Raising a lower bound with T1 and T2 operators, a few at a time: one C=C bond and one C–C σ bond of the molecule C=C(C)CN with its C1–C2 bond stretched to 1.55 Å

The molecule C₄H₉N (SMILES C=C(C)CN, with its heavy atoms numbered from the left), with its C1–C2 bond stretched from 1.32 to 1.55 Å. Bond lengths in Å: C2–C3 1.50. We keep 6 electrons in 6 localized RHF/6-31G* orbitals, and freeze the other 34. Filled in the mean field: 1 = σ(C2–C3), 2 = σ(C1–C2), 3 = π(C1–C2). Empty: 4 = σ*(C1–C2), 5 = π*(C1–C2), 6 = σ*(C2–C3).

Let a_p and b_p remove an up and a down electron from orbital p, and E_pq = a_p†a_q + b_p†b_q. Then H = Σ h_pq E_pq + ½ Σ (pq|rs) (E_pq E_rs − δ_qr E_ps) is defined by these rounded integrals, with h_pq = h_qp and (pq|rs) = (qp|rs) = (rs|pq). Any others are set to zero. That can drop small repulsion integrals. With that and the rounding, this H is only a model of the active space. Energies are in millihartree.
h11 = −2900, h22 = −3063, h33 = −2305, h44 = −2183, h55 = −2226, h66 = −1919, h12 = −135, h13 = −2, h14 = 56, h16 = −309, h23 = −2, h24 = 178, h25 = −2, h26 = −20, h34 = 1, h35 = 225, h46 = 53, h56 = −1
(11|11) = 716, (11|22) = 387, (11|33) = 342, (11|44) = 405, (11|55) = 399, (11|66) = 645, (22|22) = 689, (22|33) = 473, (22|44) = 637, (22|55) = 484, (22|66) = 398, (33|33) = 420, (33|44) = 466, (33|55) = 435, (33|66) = 340, (44|44) = 639, (44|55) = 501, (44|66) = 416, (55|55) = 482, (55|66) = 400, (66|66) = 635
(12|12) = 12, (13|13) = 15, (14|14) = 18, (15|15) = 23, (16|16) = 151, (23|23) = 55, (24|24) = 152, (25|25) = 23, (26|26) = 18, (34|34) = 25, (35|35) = 137, (36|36) = 10, (45|45) = 38, (46|46) = 22, (56|56) = 22
(11|12) = 10, (11|14) = 13, (11|16) = 14, (11|24) = −95, (11|26) = 31, (11|35) = −117, (11|46) = −4, (22|12) = 13, (22|14) = −29, (22|16) = 92, (22|24) = −8, (22|26) = −12, (22|35) = −9, (22|46) = −2, (33|12) = 8, (33|14) = −15, (33|16) = 66, (33|24) = 5, (33|26) = −5, (33|35) = 7, (44|12) = 10, (44|14) = −22, (44|16) = 102, (44|24) = −8, (44|26) = −11, (44|35) = −7, (44|46) = 4, (55|12) = 8, (55|14) = −10, (55|16) = 88, (55|24) = −21, (55|26) = −3, (55|35) = −25, (55|46) = 5, (66|12) = 7, (66|14) = 11, (66|16) = 9, (66|24) = −102, (66|26) = 22, (66|35) = −115, (66|46) = 2
(12|14) = −12, (12|16) = 13, (12|24) = −12, (12|26) = 11, (12|35) = −8, (12|46) = −12, (13|15) = −18, (13|23) = 11, (13|25) = −9, (13|34) = −7, (13|36) = 11, (13|45) = 8, (13|56) = −16, (14|16) = −6, (14|24) = −5, (14|26) = −9, (14|35) = −8, (14|46) = 16, (15|23) = −15, (15|25) = 9, (15|34) = 6, (15|36) = −14, (15|45) = −12, (15|56) = 21, (16|24) = −41, (16|26) = −6, (16|35) = −40, (16|46) = 10, (23|25) = −4, (23|34) = 2, (23|36) = 6, (23|45) = 41, (23|56) = −12, (24|26) = −5, (24|35) = 110, (24|46) = −10, (25|34) = 24, (25|36) = −6, (25|45) = −6, (25|56) = 8, (26|35) = −6, (26|46) = −17, (34|36) = −5, (34|56) = 5, (35|46) = −10, (36|45) = 5, (36|56) = −14, (45|56) = −10

E₀ is the lowest energy of this finite-basis H for 6 electrons with total spin 0. ⟨H⟩ is linear in the moments γ_pq = ⟨E_pq⟩ and Γ(pq|rs) = ⟨E_pq E_rs⟩ − δ_qr γ_ps, the spin-free one- and two-electron reduced density matrices (RDMs). As H is real, we can take the state to be real, with γ_pq = γ_qp and Γ(pq|rs) = Γ(rs|pq) = Γ(qp|sr). Minimizing ⟨H⟩ over all values of the moments that meet a chosen set of necessary conditions is a semidefinite program, and gives a lower bound (the variational 2-RDM method, or bootstrap).

Our operators are the excitations E_pq, the triplet excitations M_pq = √6 b_p†a_q, the singlet pairs S_pq = b_q a_p + b_p a_q, the triplet pairs T_pq = √6 a_q a_p, the hole pairs S† and T†, and c_p = √2 a_p and c†. The square roots only clear fractions. Averaging a state over all directions of its spin leaves γ and Γ unchanged, so we always do so, for trial states too. Then γ and Γ determine the averages of our operators' products, through ⟨a_p†a_q⟩ = γ_pq/2, ⟨a_p†b_r†b_s a_q⟩ = [2Γ(pq|rs) + Γ(ps|rq)]/6 and ⟨a_p†a_r†a_s a_q⟩ = [Γ(pq|rs) − Γ(ps|rq)]/6, and the same with a and b exchanged.

The N-representability conditions that we impose are:
- Sum rules, two for the number of electrons and one for the total spin: Σ γ_pp = 6, Σ_r Γ(pq|rr) = 5γ_pq and Σ_r Γ(pr|rq) = −γ_pq.
- The square O†O has ⟨O†O⟩ ≥ 0 for every real combination O of the operators in a chosen basis, so that their moment matrix ⟨A†B⟩ is positive semidefinite. It has a block for each type of operator, and the constant 1 counts as type E. Complete blocks give the P (S, T), Q (S†, T†) and G (E, M) conditions.

For a cubic operator O, the three-body terms cancel in the anticommutator {O†, O} = O†O + OO†, which we take as its square. So ⟨{O†, O}⟩ ≥ 0 is one more condition on the same moments (Erdahl). Cubic operators in the basis get blocks of their own, with entries ⟨{A†, B}⟩. The blocks Ec and Ma hold the products E_pq c_r (spin 1/2) and M_pq a_r (spin 3/2), and if complete they give the T2 condition. Sc and Ta hold S_pq c_r (spin 1/2) and T_pq a_r (spin 3/2), and give T1. Not all are independent, as S_pq c_r + S_qr c_p + S_rp c_q = 0. As in the T2′ condition, block Ec can also take linear operators L′ and L″, through ⟨(O + L′)†(O + L′) + (O + L″)(O + L″)†⟩ ≥ 0. We still write this as ⟨{O†, O}⟩, counting L′ and L″ among O's terms and marking them, as in c1′ and c1″.

This H is small enough to diagonalize, so we do that first. To make a trial state, we take the main kets of the exact lowest state, and optimize and round their amplitudes. This trial state, which we don't normalize, gives an upper bound. In its kets, pq creates the singlet pair a_p†b_q† + a_q†b_p†, and pp creates a_p†b_p†.
ψ = 1000|11 22 33⟩ − 209|11 22 55⟩ − 78|22 33 66⟩ − 75|11 33 44⟩ − 34|11 24 35⟩ + 33|11 23 45⟩ + 27|11 44 55⟩ − 25|11 22 35⟩ − 19|13 22 56⟩ − 18|11 22 44⟩ + 17|22 55 66⟩ + 16|16 24 33⟩ − 13|11 33 55⟩ + 10|14 22 35⟩ − 10|22 33 55⟩ − 7|11 33 66⟩ + 7|14 26 33⟩ − 6|11 23 56⟩ − 6|12 33 66⟩ − 6|16 24 55⟩ − 6|22 33 44⟩ + 6|33 44 66⟩ + 5|11 24 33⟩ + 5|22 33 46⟩ + 4|11 22 46⟩ − 4|11 24 55⟩ + 4|11 33 46⟩ − 4|12 33 44⟩ + 4|12 33 55⟩ + 4|13 22 45⟩ + 4|16 22 35⟩ − 3|11 22 66⟩ + 3|11 25 33⟩ − 3|11 26 33⟩ + 3|16 22 55⟩ − 3|23 45 66⟩ + 3|24 35 66⟩ − 2|11 46 55⟩ + 2|12 44 55⟩ + 2|13 44 56⟩ − 2|14 26 55⟩ − 2|16 35 44⟩ + 2|22 35 66⟩ − 2|44 55 66⟩ − |22 35 46⟩
Its energy is U ≈ −10147.808, and its correlation energy, counted from its first ket, is 81. The orbitals hold 1.98, 1.97, 1.90, 0.03, 0.10 and 0.02 electrons. By the gap we mean U minus the lower bound, and by a gain or loss a rise or fall of the lower bound. We also use E₀ to judge our progress and decide when to stop.

We start with every linear and quadratic operator in the basis. The bound is then −10153.40.

At each step we look for single operators or small groups that would rule out the current minimizer, and shortlist them, mainly by cheap estimates that use ψ. We try each candidate by solving again, and keep the one that raises the bound most per operator. Those that we show or work through are picked afterwards: the winner, and a sample that favours large gains and violations. Choices are made before rounding, and ties or very near ties are broken arbitrarily. Gains, losses and computed bounds follow from the rounded gaps, so a very small gain or loss shows as zero. Moments, matrix entries, weights and other diagnostics are each rounded from unrounded values, so they can disagree in the last digits, or show as zero when small. Numbers are computed in floating point unless they are called proved. Proved bounds are rounded outwards, and the windows between them come from the printed numbers, as do percentages. By the minimizer we mean the optimal moments, taken near their analytic centre if they aren't unique.

Step 1. The gap is 5.59. We try 44 candidates, and show 4.
The off-diagonal moments that lower the minimizer's energy most, relative to ψ, are Γ(24|35) = −0.207 (−0.195 in ψ; coefficient 220 in ⟨H⟩, counting every term with this moment), Γ(35|35) = −0.413 (−0.396 in ψ; coefficient 137 in ⟨H⟩), Γ(16|16) = −0.171 (−0.155 in ψ; coefficient 151 in ⟨H⟩) and Γ(24|24) = −0.166 (−0.151 in ψ; coefficient 152 in ⟨H⟩).
Gains from some candidates: E26c1 → 0.04; M61a5 and M63a6 → 0.17; S34c5 → 0.00; T15a6 → 0.05.
A larger group can help where its members can't. So when progress is slow, we may also add many of a block's operators at once, and repeatedly drop those that the certificate needs least. Of the groups along the way that are small enough for one step (never over 14) and keep over 15% of the gain that the pruning starts with, we take the one that gains most per operator. Blocks that are hardly violated or lack fewer than four operators are left out. A dash means that the operators added gain too little to be worth pruning, or that pruning left no such group. In blocks Ec, Ma and Sc the pruning starts from only 64 of the missing operators.
block | lowest eigenvalue if complete | missing operators | gain from all | group left by pruning | its gain | per operator
Ec | −0.024 | 228 | 5.26 | E11c1, E33c1, E35c6, E36c5, E53c4, E56c3, c1′ | 0.48 | 0.069
Ma | −0.022 | 90 | 4.03 | M11a6, M23a5, M31a5, M54a5 | 0.60 | 0.15
Sc | −0.026 | 90 | 4.21 | S11c6, S12c4, S13c5, S14c2, S15c3, S22c6, S26c1, S33c6 | 1.04 | 0.13
Ta | −0.0045 | 20 | 0.57 | T12a3, T12a4, T12a6, T13a5, T15a6, T23a5, T24a5, T34a6 | 0.45 | 0.056
We keep M11a6, M23a5, M31a5 and M54a5.
Along the way we also measured M11a6, M31a5 and M54a5 together, which would have gained 0.50. That is more per operator than our choice, but we passed them over for gaining too little in all.

In tables, O combines the new operators, and perhaps some already in the basis, so that its square has a negative average at the minimizer.

Step 2, showing only what we keep:
step | gap | add | O | ⟨{O†, O}⟩ | in ψ | gain
2 | 4.99 | M22a4 | M22a4 + 0.8 M54a5 | −0.011 | 0.0085 | 0.16

The dual solution is a certificate: it writes ⟨H⟩ as the bound plus nonnegative terms, such as weighted squares. A term's slack is its value in ψ, so the slacks add up to the gap and show where the bound, or ψ, falls short. In a tight certificate, an operator's square can therefore have a large weight only if the operator nearly annihilates ψ. A certificate's split into squares isn't unique, so squares that we quote in different places can come from different splits. If a square averages to −v at the minimizer, forcing it up to zero should raise the bound by about kv²/2, where k is its stiffness. A new operator often gains more than that, since it allows other squares too. One extra solve gives the stiffness of every square: 1/k = gᵀ(∇²Φ)⁻¹g, where g is the gradient of that average with respect to the independent moments, and Φ = −μ Σ log det is the interior-point solver's barrier, summed over the blocks and scalar inequalities, at the central path's point with μ = gap/200.

Step 3. The gap is 4.83. We try 29 candidates, and show 8.
Terms with most slack, taking at most one from each block: the square of E24 + 0.89 E35 + 0.68 E33 − 2.53 + … with weight 173 has 0.8; the square of M22 + 0.87 M44 + 0.71 M33 + 0.58 M55 + … with weight 72 has 0.42; the square of M11a6 − 0.39 M54a5 − 0.3 M22a4 + 0.24 M23a5 + … with weight 99 has 0.35.
(a) The minimizer has γ55 = 0.110 (0.100 in ψ). For A = T15a6,
⟨{A†, A}⟩ = 6 − 3γ11 − 3γ55 − 3γ66 + Γ(11|55) + Γ(11|66) − Γ(15|51) − Γ(16|61) + Γ(55|66) − Γ(56|65) = −0.0048
So O = A has ⟨{O†, O}⟩ = −0.0048, against 0.0010 in ψ.
Adding T15a6 would give the enlarged matrix the lowest eigenvalue −0.0048, whose eigenvector's square has stiffness 4400, which suggests a gain of 0.05. It gains 0.06.
(b) The minimizer has Γ(25|52) = −0.106 (−0.098 in ψ; coefficient 23 in ⟨H⟩) and Γ(22|66) = 0.021 (0.029 in ψ). For A = M64a6, B = M22a4 and C = M54a5,
⟨{A†, A}⟩ = 3γ66 − Γ(44|66) − 2Γ(46|64) − 3Γ(66|66) = 0.006
⟨{A†, B}⟩ = Γ(22|66) + 2Γ(26|62) = −0.008, ⟨{B†, B}⟩ = 3γ22 − 3Γ(22|22) − Γ(22|44) − 2Γ(24|42) = 0.012
⟨{A†, C}⟩ = −Γ(55|66) − 2Γ(56|65) = −0.008, ⟨{B†, C}⟩ = Γ(22|55) + 2Γ(25|52) = −0.014, ⟨{C†, C}⟩ = 3γ55 − Γ(44|55) − 2Γ(45|54) − 3Γ(55|55) = 0.024
So O = A + 0.9B + 0.7C has ⟨{O†, O}⟩ = −0.016, against 0.0046 in ψ.
Adding M64a6 would give eigenvalue −0.0078 and stiffness 6200, so we expect 0.19. It gains 0.15.
(c) The minimizer has Γ(11|44) = 0.045 (0.051 in ψ) and γ44 = 0.0287 (0.0266 in ψ). For A = S14c6, B = S26c4 and C = S44c2,
⟨{A†, A}⟩ = 4 − 2γ11 − 2γ44 − 2γ66 + 2Γ(11|44) + Γ(11|66) + 2Γ(14|41) + Γ(44|66) = −0.006
⟨{A†, B}⟩ = γ12 − Γ(12|44) − Γ(12|66) − Γ(14|42) − Γ(16|62) = 0.006, ⟨{B†, B}⟩ = 4 − 2γ22 − 2γ44 − 2γ66 + Γ(22|44) + 2Γ(22|66) + 2Γ(26|62) + Γ(44|66) = 0.005
⟨{A†, C}⟩ = 2Γ(14|62) = 0.002, ⟨{B†, C}⟩ = 2γ46 − 2Γ(22|46) − 2Γ(24|62) − 2Γ(44|46) = −0.005, ⟨{C†, C}⟩ = 8 − 4γ22 − 8γ44 + 4Γ(22|44) + 4Γ(44|44) = 0.00
So O = A − 0.5B − 0.3C has ⟨{O†, O}⟩ = −0.013, against 0.0044 in ψ.
Adding S14c6, S26c4 and S44c2 would give eigenvalue −0.010 and stiffness 6000, so we expect 0.30. They gain 0.25, and separately they gain 0.05, 0.00 and 0.00.
Gains from other candidates: E26c1 → 0.04; E41c6 → 0.05; M13a5 → 0.10; M52a4 → 0.06; M61a2 → 0.09.
We keep M64a6, which takes two electrons from σ*(C1–C2) and σ*(C2–C3) and puts one into σ*(C2–C3). The new certificate has M64a6 in the square of M22a4 + 0.69 M54a5 + 0.63 M64a6 − 0.32 M11a6 + …, with weight 18.

Step 4. The gap is 4.68. We try 49 candidates, and show 9.
The minimizer has Γ(44|44) = 0.0159 (0.0127 in ψ) and Γ(44|55) = 0.023 (0.016 in ψ). For A = M42a4, B = M52a5 and C = M21a2,
⟨{A†, A}⟩ = 3γ44 − Γ(22|44) − 2Γ(24|42) − 3Γ(44|44) = 0.008
⟨{A†, B}⟩ = −Γ(44|55) − 2Γ(45|54) = −0.033, ⟨{B†, B}⟩ = 3γ55 − Γ(22|55) − 2Γ(25|52) − 3Γ(55|55) = 0.073
⟨{A†, C}⟩ = Γ(12|44) + 2Γ(14|42) = −0.008, ⟨{B†, C}⟩ = Γ(12|55) + 2Γ(15|52) = −0.001, ⟨{C†, C}⟩ = 3γ22 − Γ(11|22) − 2Γ(12|21) − 3Γ(22|22) = 0.04
So O = A + 0.4B + 0.2C has ⟨{O†, O}⟩ = −0.0085, against 0.0038 in ψ.
Adding M21a2, M42a4 and M52a5 would give eigenvalue −0.0075 and stiffness 10000, so we expect 0.28. They gain 0.21, and separately they gain 0.00, 0.02 and 0.02.
Other candidates:
add | lowest eigenvector of the enlarged matrix | eigenvalue −v | eigenvector's square in ψ | k | kv²/2 | gain
M13a5 | 0.6 M11a6 + 0.6 M13a5 + 0.4 M23a5 + 0.3 M22a4 + … | −0.0036 | 0.0037 | 6700 | 0.04 | 0.10
M22a5, M44a5, M65a6 | 0.8 M44a5 + 0.5 M65a6 + 0.4 M22a5 + … | −0.011 | 0.0038 | 5300 | 0.32 | 0.23
M34a5 | 0.6 M22a4 + 0.6 M54a5 + 0.4 M64a6 + 0.017 M34a5 + … | −0.0014 | 0.0012 | 44000 | 0.04 | 0.08
M44a5, M65a6 | 0.9 M65a6 + 0.4 M44a5 + … | −0.0047 | 0.0067 | 3500 | 0.04 | 0.04
M53a4 | 0.6 M54a5 + 0.6 M22a4 + 0.4 M64a6 − 0.09 M53a4 + … | −0.0018 | 0.0016 | 28000 | 0.05 | 0.09
S44c3, S55c3 | S55c3 − 0.1 S44c3 | −0.013 | 0.0018 | 1100 | 0.09 | 0.08
S55c3 | S55c3 | −0.0075 | 0.0050 | 1300 | 0.04 | 0.04
T23a4 | T23a4 | −0.0036 | 0.0010 | 4400 | 0.03 | 0.03
We keep M13a5, which takes two electrons from π(C1–C2) and π*(C1–C2) and puts one into σ(C2–C3). Since M13a5 puts an electron into the nearly full σ(C2–C3), and its adjoint puts an electron into the nearly full π(C1–C2), both nearly annihilate ψ, and its square averages to only 0.0090 there. The new certificate has M13a5 in the square of M11a6 + 0.43 M23a5 + 0.31 M13a5 + 0.31 M64a6 + …, with weight 52.

Step 5. The gap is 4.58. We try 49 candidates, and show 11.
The minimizer has Γ(25|52) = −0.106 (−0.098 in ψ; coefficient 23 in ⟨H⟩) and Γ(55|55) = 0.090 (0.084 in ψ). For A = M22a4, B = M54a5, C = M64a6 and D = M34a5,
⟨{A†, A}⟩ = 3γ22 − 3Γ(22|22) − Γ(22|44) − 2Γ(24|42) = 0.01282
⟨{A†, B}⟩ = Γ(22|55) + 2Γ(25|52) = −0.01395, ⟨{B†, B}⟩ = 3γ55 − Γ(44|55) − 2Γ(45|54) − 3Γ(55|55) = 0.02592
⟨{A†, C}⟩ = Γ(22|66) + 2Γ(26|62) = −0.00134, ⟨{B†, C}⟩ = −Γ(55|66) − 2Γ(56|65) = −0.00640, ⟨{C†, C}⟩ = 3γ66 − Γ(44|66) − 2Γ(46|64) − 3Γ(66|66) = 0.0084
⟨{A†, D}⟩ = Γ(22|35) + 2Γ(23|52) = 0.001, ⟨{B†, D}⟩ = 3γ35 − Γ(34|45) − 2Γ(35|44) − 3Γ(35|55) = −0.165, ⟨{C†, D}⟩ = −Γ(35|66) − 2Γ(36|65) = 0.002, ⟨{D†, D}⟩ = 3γ33 − 2Γ(33|44) − 2Γ(33|55) − Γ(34|43) − Γ(35|53) + Γ(44|55) − Γ(45|54) = 5.61
So O = A + 0.9B + 0.8C + 0.03D has ⟨{O†, O}⟩ = −0.0010, against 0.0029 in ψ.
Adding M34a5 would give eigenvalue −0.0015 and stiffness 39000, so we expect 0.04. It gains 0.07.
Other candidates:
add | eigenvector | −v | in ψ | k | kv²/2 | gain
E41c6, E46c1 | 0.7 E41c6 − 0.7 E46c1 | −0.0051 | 0.0058 | 3500 | 0.05 | 0.04
M21a6 | 0.7 M21a6 + 0.5 M64a6 + 0.4 M11a6 + 0.2 M13a5 + … | −0.0053 | 0.0028 | 6200 | 0.09 | 0.10
M12a4 | 0.6 M12a4 + 0.6 M13a5 + 0.3 M54a5 + 0.3 M22a4 + … | −0.0038 | 0.0031 | 8100 | 0.06 | 0.10
M32a3, M33a4, M53a4 | 0.7 M32a3 + 0.3 M22a4 + 0.3 M33a4 − 0.3 M23a5 + … | −0.0088 | 0.0060 | 2200 | 0.09 | 0.26
M52a4 | M52a4 + 0.07 M22a4 + 0.03 M54a5 + … | −0.0076 | 0.0044 | 2100 | 0.06 | 0.04
M52a5 | 0.7 M22a4 + 0.5 M54a5 + 0.4 M64a6 + 0.1 M52a5 + … | −0.00085 | 0.0021 | 26000 | 0.01 | 0.02
M65a6 | M65a6 + … | −0.0024 | 0.0031 | 5000 | 0.01 | 0.01
S22c4, S35c2 | S22c4 − 0.3 S35c2 | −0.0059 | 0.0030 | 6000 | 0.10 | 0.12
S55c3 | S55c3 | −0.0090 | 0.0050 | 1200 | 0.05 | 0.04
T23a4 | T23a4 | −0.0043 | 0.0010 | 4200 | 0.04 | 0.03
We keep M21a6, which takes two electrons from σ(C2–C3) and σ*(C2–C3) and puts one into σ(C1–C2). Since M21a6 takes an electron from the nearly empty σ*(C2–C3), and its adjoint puts an electron into the nearly full σ(C2–C3), both nearly annihilate ψ, and its square averages to only 0.0044 there. The new certificate has M21a6 in the square of M11a6 + M64a6 + 0.95 M22a4 + 0.72 M21a6 + 0.21 M31a5 + …, with weight 14, and its cross terms with M21a6 supply −8.8 of the coefficient −24 of Γ(23|56) in ⟨H⟩.

Step 6. The gap is 4.48. We try 51 candidates, and show 13.
Slack in each block or other part of the certificate, leaving out any that rounds to zero: E 2.54, M 0.55, S 0.18, S† 0.44, T 0.17, T† 0.15, Ma 0.45.
(a) The minimizer has Γ(11|55) = 0.207 (0.196 in ψ) and Γ(25|52) = −0.106 (−0.098 in ψ; coefficient 23 in ⟨H⟩). For A = M12a4, B = M13a5, C = M22a4 and D = M54a5,
⟨{A†, A}⟩ = 3γ11 − 2Γ(11|22) − 2Γ(11|44) − Γ(12|21) − Γ(14|41) + Γ(22|44) − Γ(24|42) = 0.0067
⟨{A†, B}⟩ = Γ(23|45) − Γ(25|43) = −0.0073, ⟨{B†, B}⟩ = 3γ11 − 2Γ(11|33) − 2Γ(11|55) − Γ(13|31) − Γ(15|51) + Γ(33|55) − Γ(35|53) = 0.0085
⟨{A†, C}⟩ = 3γ12 − 3Γ(12|22) − 2Γ(12|44) − Γ(14|42) = −0.0012, ⟨{B†, C}⟩ = 0, ⟨{C†, C}⟩ = 3γ22 − 3Γ(22|22) − Γ(22|44) − 2Γ(24|42) = 0.013
⟨{A†, D}⟩ = Γ(12|55) + 2Γ(15|52) = −0.0015, ⟨{B†, D}⟩ = −Γ(13|45) − 2Γ(15|43) = −0.0050, ⟨{C†, D}⟩ = Γ(22|55) + 2Γ(25|52) = −0.0140, ⟨{D†, D}⟩ = 3γ55 − Γ(44|55) − 2Γ(45|54) − 3Γ(55|55) = 0.026
So O = A + B + 0.5C + 0.5D has ⟨{O†, O}⟩ = −0.0044, against 0.0093 in ψ.
Adding M12a4 would give eigenvalue −0.0035 and stiffness 11000, so we expect 0.07. It gains 0.12.
(b) The minimizer has γ44 = 0.0289 (0.0266 in ψ) and Γ(22|44) = 0.0139 (0.0157 in ψ). For A = S22c4 and B = S16c2,
⟨{A†, A}⟩ = 8 − 8γ22 − 4γ44 + 4Γ(22|22) + 4Γ(22|44) = −0.0009
⟨{A†, B}⟩ = −2Γ(12|64) − 2Γ(14|62) = −0.0052, ⟨{B†, B}⟩ = 4 − 2γ11 − 2γ22 − 2γ66 + Γ(11|22) + 2Γ(11|66) + 2Γ(16|61) + Γ(22|66) = 0.004
So O = A + 0.6B has ⟨{O†, O}⟩ = −0.0057, against 0.0065 in ψ.
Adding S16c2 and S22c4 would give eigenvalue −0.0042 and stiffness 4900, so we expect 0.04. They gain 0.04, and separately they gain 0.00 and 0.00.
(c) The minimizer has Γ(22|33) = 3.745 (3.763 in ψ) and Γ(23|32) = −1.858 (−1.869 in ψ; coefficient 55 in ⟨H⟩). For A = T23a4,
⟨{A†, A}⟩ = 6 − 3γ22 − 3γ33 − 3γ44 + Γ(22|33) + Γ(22|44) − Γ(23|32) − Γ(24|42) + Γ(33|44) − Γ(34|43) = −0.0049
So O = A has ⟨{O†, O}⟩ = −0.0049, against 0.0010 in ψ.
Adding T23a4 would give eigenvalue −0.0049 and stiffness 4300, so we expect 0.05. It gains 0.05.
Gains from other candidates: E41c6 and E46c1 → 0.07; M11a5 and M13a6 → 0.12; M22a5 and M44a5 → 0.22; M32a3, M32a5 and M42a4 → 0.12; M44a6 → 0.10; M52a4 → 0.04; M55a6 → 0.09; S16c2, S22c4 and S35c2 → 0.24; S34c2 → 0.02; S55c3 → 0.03.
We keep M12a4, which takes two electrons from σ(C1–C2) and σ*(C1–C2) and puts one into σ(C2–C3). The new certificate has M12a4 in the square of M11a6 + 0.87 M13a5 + 0.87 M64a6 + 0.7 M12a4 + …, with weight 21, and its cross terms with M12a4 supply 25 of the coefficient 82 of Γ(23|45) in ⟨H⟩.

Step 7. The gap is 4.36. We try 51 candidates, and show 14.
(a) The minimizer has Γ(25|52) = −0.108 (−0.098 in ψ; coefficient 23 in ⟨H⟩) and Γ(55|55) = 0.090 (0.084 in ψ). For A = M22a4, B = M54a5, C = M11a4 and D = M53a4,
⟨{A†, A}⟩ = 3γ22 − 3Γ(22|22) − Γ(22|44) − 2Γ(24|42) = 0.0130
⟨{A†, B}⟩ = Γ(22|55) + 2Γ(25|52) = −0.0139, ⟨{B†, B}⟩ = 3γ55 − Γ(44|55) − 2Γ(45|54) − 3Γ(55|55) = 0.0271
⟨{A†, C}⟩ = −Γ(11|22) − 2Γ(12|21) = 0.0003, ⟨{B†, C}⟩ = Γ(11|55) + 2Γ(15|51) = 0.0113, ⟨{C†, C}⟩ = 3γ11 − 3Γ(11|11) − Γ(11|44) − 2Γ(14|41) = 0.0163
⟨{A†, D}⟩ = −Γ(22|35) − 2Γ(23|52) = −0.0018, ⟨{B†, D}⟩ = Γ(34|45) − Γ(35|44) + 3Γ(35|55) = 0.0451, ⟨{C†, D}⟩ = −Γ(11|35) − 2Γ(13|51) = −0.003, ⟨{D†, D}⟩ = 3γ55 + Γ(33|44) − 2Γ(33|55) − Γ(34|43) − Γ(35|53) − 2Γ(44|55) − Γ(45|54) = 0.300
So O = A + B − 0.7C − 0.15D has ⟨{O†, O}⟩ = −0.0028, against 0.017 in ψ.
Adding M11a4 and M53a4 would give eigenvalue −0.0050 and stiffness 7500, so we expect 0.09. They gain 0.26, and separately they gain 0.10 and 0.08.
(b) The minimizer has γ55 = 0.110 (0.100 in ψ). For A = T15a6,
⟨{A†, A}⟩ = 6 − 3γ11 − 3γ55 − 3γ66 + Γ(11|55) + Γ(11|66) − Γ(15|51) − Γ(16|61) + Γ(55|66) − Γ(56|65) = −0.0057
So O = A has ⟨{O†, O}⟩ = −0.0057, against 0.0010 in ψ.
Adding T15a6 would give eigenvalue −0.0057 and stiffness 4200, so we expect 0.07. It gains 0.06.
(c) The minimizer has Γ(13|56) = 0.034 (0.026 in ψ; coefficient −32 in ⟨H⟩) and Γ(11|55) = 0.209 (0.196 in ψ). For A = M11a6, B = M55a6 and C = M31a5,
⟨{A†, A}⟩ = 3γ11 − 3Γ(11|11) − Γ(11|66) − 2Γ(16|61) = 0.0093
⟨{A†, B}⟩ = −Γ(11|55) − 2Γ(15|51) = −0.0113, ⟨{B†, B}⟩ = 3γ55 − 3Γ(55|55) − Γ(55|66) − 2Γ(56|65) = 0.055
⟨{A†, C}⟩ = −2Γ(13|56) − Γ(16|53) = −0.0477, ⟨{B†, C}⟩ = Γ(13|56) + 2Γ(16|53) = −0.007, ⟨{C†, C}⟩ = 3γ33 − 2Γ(11|33) + Γ(11|55) − Γ(13|31) − Γ(15|51) − 2Γ(33|55) − Γ(35|53) = 0.301
So O = A + 0.2B + 0.16C has ⟨{O†, O}⟩ = −0.0010, against 0.0042 in ψ.
Adding M55a6 would give eigenvalue −0.0019 and stiffness 25000, so we expect 0.05. It gains 0.10.
Gains from other candidates: E41c6 and E46c1 → 0.07; E52c4 → 0.00; M11a4 → 0.10; M33a4 → 0.10; M51a6 → 0.01; M52a4 → 0.03; S11c6 → 0.01; S16c2, S22c4 and S35c2 → 0.25; S22c4 and S35c2 → 0.07; S46c1 → 0.01; T23a4 → 0.06.
We keep M11a4 and M53a4.

Step 8. The gap is 4.10. We try 34 candidates, and show 6.
Off the diagonal, the energy is lowered most by Γ(24|35) = −0.207 (−0.195 in ψ; coefficient 220 in ⟨H⟩), Γ(24|24) = −0.164 (−0.151 in ψ; coefficient 152 in ⟨H⟩), Γ(35|35) = −0.405 (−0.396 in ψ; coefficient 137 in ⟨H⟩) and Γ(16|16) = −0.161 (−0.155 in ψ; coefficient 151 in ⟨H⟩).
add | eigenvector | −v | in ψ | k | kv²/2 | gain
E21c1, E46c1 | 0.9 E46c1 − 0.3 E21c1 | −0.0055 | 0.0019 | 7200 | 0.11 | 0.11
M13a4, M22a5, M44a5 | 0.9 M44a5 + 0.4 M22a5 + 0.08 M13a4 + … | −0.0090 | 0.0023 | 9100 | 0.37 | 0.34
M44a6 | 0.6 M21a6 + 0.5 M64a6 + 0.4 M11a6 − 0.2 M44a6 + … | −0.0028 | 0.0032 | 20000 | 0.08 | 0.13
M52a4 | M52a4 + 0.1 M22a4 + 0.08 M54a5 + 0.05 M64a6 + … | −0.0064 | 0.0043 | 1900 | 0.04 | 0.03
M61a2 | 0.8 M11a6 − 0.4 M54a5 + 0.3 M11a4 + 0.016 M61a2 + … | −0.0011 | 0.0021 | 93000 | 0.06 | 0.11
S14c6 | S14c6 | −0.0018 | 0.0033 | 4300 | 0.01 | 0.01
We keep M44a6, which takes two electrons from σ*(C1–C2) and σ*(C2–C3) and puts one into σ*(C1–C2). The new certificate has M44a6 in the square of M11a6 + 0.7 M21a6 + 0.66 M64a6 − 0.28 M44a6 + …, with weight 31, and its cross terms with M44a6 supply 12 of the coefficient 20 of Γ(12|44) in ⟨H⟩.

Step 9. The gap is 3.97. We try 52 candidates, and show 9.
add | eigenvector | −v | in ψ | k | kv²/2 | gain
E21c1, E46c1 | 0.9 E46c1 − 0.3 E21c1 | −0.0048 | 0.0019 | 7400 | 0.09 | 0.09
M13a4, M22a5, M44a5 | 0.9 M44a5 + 0.4 M22a5 + 0.08 M13a4 + … | −0.0083 | 0.0023 | 8800 | 0.30 | 0.29
M43a5 | 0.5 M54a5 − 0.5 M43a5 + 0.4 M64a6 + 0.4 M22a4 + … | −0.0021 | 0.0022 | 3300 | 0.01 | 0.02
M52a4 | M52a4 + 0.1 M22a4 + 0.09 M54a5 + 0.07 M64a6 + … | −0.0062 | 0.0043 | 1800 | 0.03 | 0.03
M61a2 | 0.7 M11a6 − 0.4 M54a5 + 0.3 M23a5 + 0.015 M61a2 + … | −0.0010 | 0.0022 | 98000 | 0.05 | 0.10
M61a5, M63a6 | M63a6 − 0.2 M61a5 + 0.08 M21a6 + 0.05 M11a6 + … | −0.0091 | 0.0031 | 5000 | 0.21 | 0.19
S14c2, S16c2, S22c4 | 0.8 S22c4 + 0.5 S16c2 − 0.4 S14c2 | −0.0067 | 0.0042 | 7000 | 0.16 | 0.16
S26c1 | S26c1 | −0.0015 | 0.0022 | 9700 | 0.01 | 0.01
T23a4 | T23a4 | −0.0034 | 0.0010 | 4400 | 0.03 | 0.02
We keep M61a2, which takes two electrons from σ(C2–C3) and σ(C1–C2) and puts one into σ*(C2–C3).

Step 10. The gap is 3.87. We try 50 candidates, and show 11.
(a) The minimizer has Γ(22|66) = 0.023 (0.029 in ψ). For A = S26c1,
⟨{A†, A}⟩ = 4 − 2γ11 − 2γ22 − 2γ66 + Γ(11|22) + Γ(11|66) + 2Γ(22|66) + 2Γ(26|62) = −0.0011
So O = A has ⟨{O†, O}⟩ = −0.0011, against 0.0022 in ψ.
Adding S26c1 would give eigenvalue −0.0011 and stiffness 9800, so we expect 0.01. It gains 0.00.
(b) The minimizer has γ44 = 0.0287 (0.0266 in ψ) and Γ(22|44) = 0.0143 (0.0157 in ψ). For A = S22c4, B = S14c2 and C = S23c5,
⟨{A†, A}⟩ = 8 − 8γ22 − 4γ44 + 4Γ(22|22) + 4Γ(22|44) = 0.0002
⟨{A†, B}⟩ = 2γ12 − 2Γ(12|22) − 2Γ(12|44) − 2Γ(14|42) = 0.008, ⟨{B†, B}⟩ = 4 − 2γ11 − 2γ22 − 2γ44 + Γ(11|22) + 2Γ(11|44) + 2Γ(14|41) + Γ(22|44) = 0.012
⟨{A†, C}⟩ = 2Γ(23|45) = −0.013, ⟨{B†, C}⟩ = −Γ(13|45) − Γ(15|43) = −0.001, ⟨{C†, C}⟩ = 4 − 2γ22 − 2γ33 − 2γ55 + 2Γ(22|33) + Γ(22|55) + 2Γ(23|32) + Γ(33|55) = 0.05
So O = A − 0.4B + 0.2C has ⟨{O†, O}⟩ = −0.0073, against 0.0024 in ψ.
Adding S14c2, S22c4 and S23c5 would give eigenvalue −0.0062 and stiffness 11000, so we expect 0.21. They gain 0.21, though none of them helps alone.
(c) The minimizer has Γ(44|44) = 0.0157 (0.0127 in ψ) and Γ(44|55) = 0.021 (0.016 in ψ). For A = M44a5, B = M22a5 and C = M13a4,
⟨{A†, A}⟩ = 3γ44 − 3Γ(44|44) − Γ(44|55) − 2Γ(45|54) = 0.009
⟨{A†, B}⟩ = −Γ(22|44) − 2Γ(24|42) = −0.030, ⟨{B†, B}⟩ = 3γ22 − 3Γ(22|22) − Γ(22|55) − 2Γ(25|52) = 0.053
⟨{A†, C}⟩ = Γ(13|54) + 2Γ(14|53) = −0.027, ⟨{B†, C}⟩ = 0, ⟨{C†, C}⟩ = 3γ11 − 2Γ(11|33) − 2Γ(11|44) − Γ(13|31) − Γ(14|41) + Γ(33|44) − Γ(34|43) = 0.30
So O = A + 0.5B + 0.1C has ⟨{O†, O}⟩ = −0.010, against 0.0031 in ψ.
Adding M13a4, M22a5 and M44a5 would give eigenvalue −0.0081 and stiffness 9200, so we expect 0.30. They gain 0.32, and separately they gain 0.00, 0.00 and 0.00.
Gains from other candidates: M31a3 → 0.03; M32a5 → 0.08; M42a4 and M52a5 → 0.13; M51a5 → 0.03; M52a4 → 0.03; M61a5 and M63a6 → 0.14; M65a6 → 0.00; T23a4 → 0.01.
We keep M13a4, M22a5 and M44a5.

Step 11. The gap is 3.55. We try 30 candidates, and show 5.
Terms with most slack: the square of E24 + 0.81 E35 + 0.72 E33 − 2.83 + … with weight 178 has 0.7; the square of M11a6 + 0.61 M23a5 − 0.52 M54a5 + 0.33 M11a4 + … with weight 92 has 0.33; the square of T16 − 0.45 T24 − 0.31 T35 + 0.12 T14 + … with weight 52 has 0.14.
Gains from some candidates: M22a3 → 0.02; M41a3 → 0.11; M61a5 and M63a6 → 0.07; S11c6 → 0.01; T13a6 and T45a6 → 0.02.
We again add many operators at once and prune them. In blocks Ec, Ma and Sc the pruning starts from only 64 of the missing operators.
block | lowest eigenvalue if complete | missing operators | gain from all | group left by pruning | its gain | per operator
Ec | −0.016 | 228 | 3.22 | – | – | –
Ma | −0.014 | 74 | 1.99 | M12a6, M15a6, M31a2, M31a6, M32a5, M34a5, M42a4, M51a3, M51a6, M52a3, M52a4, M53a5, M61a5, M63a6 | 0.83 | 0.059
Sc | −0.021 | 90 | 2.24 | S11c6, S22c4, S22c6, S23c5, S33c2, S33c4, S35c2, S55c4, S55c6 | 0.33 | 0.037
Ta | −0.0041 | 20 | 0.18 | – | – | –
We keep M41a3, which takes two electrons from σ(C2–C3) and π(C1–C2) and puts one into σ*(C1–C2).

Step 12. The gap is 3.44. We try 49 candidates, and show 10.
(a) The minimizer has Γ(23|32) = −1.861 (−1.869 in ψ; coefficient 55 in ⟨H⟩) and Γ(33|44) = 0.040 (0.036 in ψ). For A = M32a4 and B = M22a5,
⟨{A†, A}⟩ = 3γ33 − 2Γ(22|33) + Γ(22|44) − Γ(23|32) − Γ(24|42) − 2Γ(33|44) − Γ(34|43) = 0.0004
⟨{A†, B}⟩ = −2Γ(23|45) − Γ(25|43) = 0.0115, ⟨{B†, B}⟩ = 3γ22 − 3Γ(22|22) − Γ(22|55) − 2Γ(25|52) = 0.053
So O = A − 0.2B has ⟨{O†, O}⟩ = −0.0021, against 0.0016 in ψ.
Adding M32a4 would give eigenvalue −0.0031 and stiffness 4100, so we expect 0.02. It gains 0.04.
(b) The minimizer has Γ(11|66) = 0.0020 (0.0034 in ψ). For A = S11c6,
⟨{A†, A}⟩ = 8 − 8γ11 − 4γ66 + 4Γ(11|11) + 4Γ(11|66) = −0.0011
So O = A has ⟨{O†, O}⟩ = −0.0011, against 0.0025 in ψ.
Adding S11c6 would give eigenvalue −0.0011 and stiffness 10000, so we expect 0.01. It gains 0.01.
Gains from other candidates: M51a3 → 0.08; M12a6 and M32a5 → 0.16; M21a4 → 0.08; M32a5 → 0.07; M42a4 → 0.01; M53a6 and M61a6 → 0.14; M61a5 and M63a6 → 0.07; S11c6 and S22c6 → 0.07.
We keep M51a3, which takes two electrons from σ(C2–C3) and π(C1–C2) and puts one into π*(C1–C2).

Step 13. The gap is 3.36. We try 49 candidates, and show 8.
add | eigenvector | −v | in ψ | k | kv²/2 | gain
M12a6, M32a5 | 0.5 M11a4 − 0.5 M54a5 + 0.4 M12a4 + 0.3 M13a5 + … | −0.0035 | 0.0033 | 11000 | 0.07 | 0.16
M22a3 | 0.6 M64a6 + 0.5 M22a4 + 0.4 M54a5 + 0.2 M22a3 + … | −0.00049 | 0.0016 | 57000 | 0.01 | 0.02
M31a3 | 0.8 M23a5 − 0.3 M21a6 + 0.2 M13a5 − 0.2 M31a3 + … | −0.0011 | 0.0026 | 11000 | 0.01 | 0.02
M32a4 | M32a4 − 0.2 M22a5 + 0.1 M64a6 − 0.06 M44a5 + … | −0.0034 | 0.0019 | 4600 | 0.03 | 0.05
M52a5 | 0.5 M54a5 − 0.4 M52a5 − 0.4 M13a5 − 0.4 M11a6 + … | −0.0023 | 0.0039 | 3900 | 0.01 | 0.05
M55a6 | 0.5 M12a4 + 0.5 M21a6 + 0.4 M13a5 − 0.2 M55a6 + … | −0.0010 | 0.0027 | 58000 | 0.03 | 0.06
M65a6 | 0.7 M65a6 + 0.6 M44a5 + 0.4 M22a5 + 0.2 M23a5 + … | −0.0016 | 0.0035 | 4000 | 0.01 | 0.02
S14c2, S22c4, S35c2 | 0.9 S22c4 − 0.3 S14c2 − 0.2 S35c2 | −0.0023 | 0.0020 | 12000 | 0.03 | 0.04
We keep M12a6 and M32a5.

Step 14. The gap is 3.20. We try 48 candidates, and show 7.
Slack by part: E 1.56, M 0.21, S 0.16, S† 0.35, T 0.13, Ma 0.79.
add | eigenvector | −v | in ψ | k | kv²/2 | gain
M22a3, M61a5, M63a6 | M63a6 + 0.2 M22a3 + 0.1 M21a6 − 0.1 M61a5 + … | −0.0046 | 0.0032 | 5400 | 0.06 | 0.08
M32a3 | 0.5 M13a5 − 0.5 M32a3 + 0.5 M11a4 − 0.3 M22a4 + … | −0.0026 | 0.0047 | 3100 | 0.01 | 0.02
M32a4 | M32a4 − 0.2 M22a5 + 0.09 M64a6 − 0.06 M23a5 + … | −0.0035 | 0.0019 | 5100 | 0.03 | 0.04
M33a6 | 0.6 M21a6 + 0.4 M12a4 − 0.3 M11a4 + 0.2 M33a6 + … | −0.0011 | 0.0039 | 15000 | 0.01 | 0.02
M52a3 | 0.5 M54a5 + 0.5 M32a5 − 0.5 M22a4 − 0.06 M52a3 + … | −0.0018 | 0.0013 | 31000 | 0.05 | 0.07
M52a4 | 0.5 M52a4 + 0.5 M44a5 + 0.4 M22a4 − 0.3 M11a4 + … | −0.0017 | 0.0026 | 5100 | 0.01 | 0.02
S16c4, S35c4, S44c2 | 0.8 S44c2 + 0.5 S16c4 − 0.3 S35c4 | −0.0033 | 0.0022 | 6400 | 0.03 | 0.04
We keep M52a3, which takes two electrons from σ(C1–C2) and π(C1–C2) and puts one into π*(C1–C2). To see why M32a5 and M52a3 go together, note that M32a5|11 22 55⟩ = −M52a3|11 22 33⟩. These kets have amplitudes −209 and 1000 in ψ, so they cancel in M32a5 − 0.21 M52a3. Its square averages to 0.032 in ψ, against 0.28 for M32a5 alone.

Steps 15 to 17, showing only what we keep:
step | gap | add | O | ⟨{O†, O}⟩ | in ψ | gain
15 | 3.13 | M52a5 | M11a4 + 0.7 M13a5 + 0.6 M52a5 − 0.3 M12a6 + 0.24 M53a4 + 0.02 M52a3 | −0.0020 | 0.011 | 0.08
16 | 3.05 | M55a6 | (no short one found with round coefficients and a sizeable violation) | – | – | 0.06
17 | 2.993 | M34a5 | (no short one found with round coefficients and a sizeable violation) | – | – | 0.056

Step 18. The gap is 2.937. We try 53 candidates, and show 7.
Off the diagonal, the energy is lowered most by Γ(24|35) = −0.205 (−0.195 in ψ; coefficient 220 in ⟨H⟩), Γ(24|24) = −0.159 (−0.151 in ψ; coefficient 152 in ⟨H⟩), Γ(35|35) = −0.401 (−0.396 in ψ; coefficient 137 in ⟨H⟩) and Γ(16|16) = −0.159 (−0.155 in ψ; coefficient 151 in ⟨H⟩).
Gains from some candidates: M14a6 → 0.025; M24a5 → 0.046; M31a6, M51a6 and M54a6 → 0.159; M32a4 → 0.044; S24c3, S33c5 and S55c3 → 0.050; S33c5, S45c2 and S55c3 → 0.031; T15a6 → 0.013.
We again add many operators at once and prune them. In blocks Ec, Ma and Sc the pruning starts from only 64 of the missing operators.
block | lowest eigenvalue if complete | missing operators | gain from all | group left by pruning | its gain | per operator
Ec | −0.013 | 228 | 2.609 | – | – | –
Ma | −0.012 | 66 | 1.373 | M31a6, M32a4, M51a2, M51a6, M54a6 | 0.322 | 0.064
Sc | −0.015 | 90 | 1.663 | S11c3, S11c5, S13c6, S15c6, S22c3, S23c1, S34c6, S44c3, S45c2, S55c3, S56c1, S66c3 | 0.402 | 0.034
Ta | −0.0031 | 20 | 0.182 | T12a3, T15a6, T24a5, T34a6 | 0.086 | 0.022
We keep M31a6, M32a4, M51a2, M51a6 and M54a6.

Steps 19 to 23, showing only what we keep:
step | gap | add | O | ⟨{O†, O}⟩ | in ψ | gain
19 | 2.615 | M13a6 | M31a6 + 0.3 M51a6 − 0.1 M54a6 + 0.07 M13a6 | −0.00090 | 0.0022 | 0.066
20 | 2.549 | M41a6 | M41a6 − 0.7 M11a6 − 0.2 M44a6 − 0.2 M55a6 − 0.1 M31a5 | −0.0023 | 0.0060 | 0.051
21 | 2.498 | M53a6, M61a6 | M61a6 + 0.1 M53a6 | −0.0024 | 0.0020 | 0.101
22 | 2.397 | M35a6 | M61a6 + 0.3 M53a6 − 0.1 M55a6 − 0.04 M35a6 | −0.00052 | 0.0024 | 0.047
23 | 2.350 | M22a6 | M23a5 + 0.8 M22a4 − 0.2 M22a6 − 0.17 M44a6 − 0.09 M32a5 + 0.07 M12a6 | −0.00017 | 0.0029 | 0.036

At steps 2, 19 and 23 we also tried adding many operators at once and pruning them, but got no better small group. At step 20 we also tried adding many operators at once and pruning them. Along the way we also measured M53a6 and M61a6 together, which would have gained 0.104. That is more per operator than our choice, but we passed them over for gaining too little in all. With 35 operators added, the bound is −10150.122 and the gap is 2.314. We stop here, after trying two more steps and undoing them, because they gain little per operator. The first one's best candidate, M21a4, would gain only 0.028. Adding many operators at once and pruning them gives no better small group.

To judge what completing one block would gain, we can add up kv²/2 over the negative eigenvectors that it would have at the last minimizer:
block | lowest eigenvalue | Σ kv²/2 | gain
Ec | −0.0076 | 2.2 | 1.986
Ma | −0.0053 | 0.34 | 0.750
Sc | −0.0086 | 0.62 | 1.052
Ta | −0.0016 | 0.032 | 0.020
Completing every cubic block would leave a gap of 0.327.

To see which of the first 18 choices still matter, we take each out of the final basis in turn:
operators | gain when added | loss if removed now
M11a6, M23a5, M31a5, M54a5 | 0.60 | 1.29
M22a4 | 0.16 | 0.119
M64a6 | 0.15 | 0.599
M13a5 | 0.10 | 0.211
M21a6 | 0.10 | 0.313
M12a4 | 0.12 | 0.105
M11a4, M53a4 | 0.26 | 0.515
M44a6 | 0.13 | 0.093
M61a2 | 0.10 | 0.049
M13a4, M22a5, M44a5 | 0.32 | 0.404
M41a3 | 0.11 | 0.054
M51a3 | 0.08 | 0.128
M12a6, M32a5 | 0.16 | 0.386
M52a3 | 0.07 | 0.195
M52a5 | 0.08 | 0.101
M55a6 | 0.06 | 0.076
M34a5 | 0.056 | 0.082
M31a6, M32a4, M51a2, M51a6, M54a6 | 0.322 | 0.434

The sum-of-squares certificate for the conditions that we chose, rounded to rational numbers and verified in exact arithmetic, proves E₀ ≥ −10150.122. These are some of its main squares:
weight | operator | slack
404 | E24 + 0.37 E35 + 0.2 E33 − 0.78 + … | 0.42
76 | M54a5 + 0.78 M64a6 − 0.75 M11a4 + 0.66 M21a6 + … | 0.25
66 | M31a6 + 0.96 M44a5 + 0.64 M22a5 − 0.62 M32a4 + … | 0.17
59 | M11a6 − 0.47 M22a4 + 0.34 M31a5 + 0.27 M64a6 + … | 0.10
35 | M61a6 − 0.42 M22a4 + 0.26 M53a6 − 0.2 M12a4 + … | 0.08
16 | M22a4 − 0.46 M32a5 + 0.44 M64a6 + 0.37 M12a4 + … | 0.04

With the trial state, we have proved −10150.122 ≤ E₀ ≤ −10147.807, a window of 2.315, or 2.9% of ψ's correlation energy. Our earlier diagonalization gave E₀ ≈ −10147.929, so the lower bound is off by 2.193 and the upper by 0.122.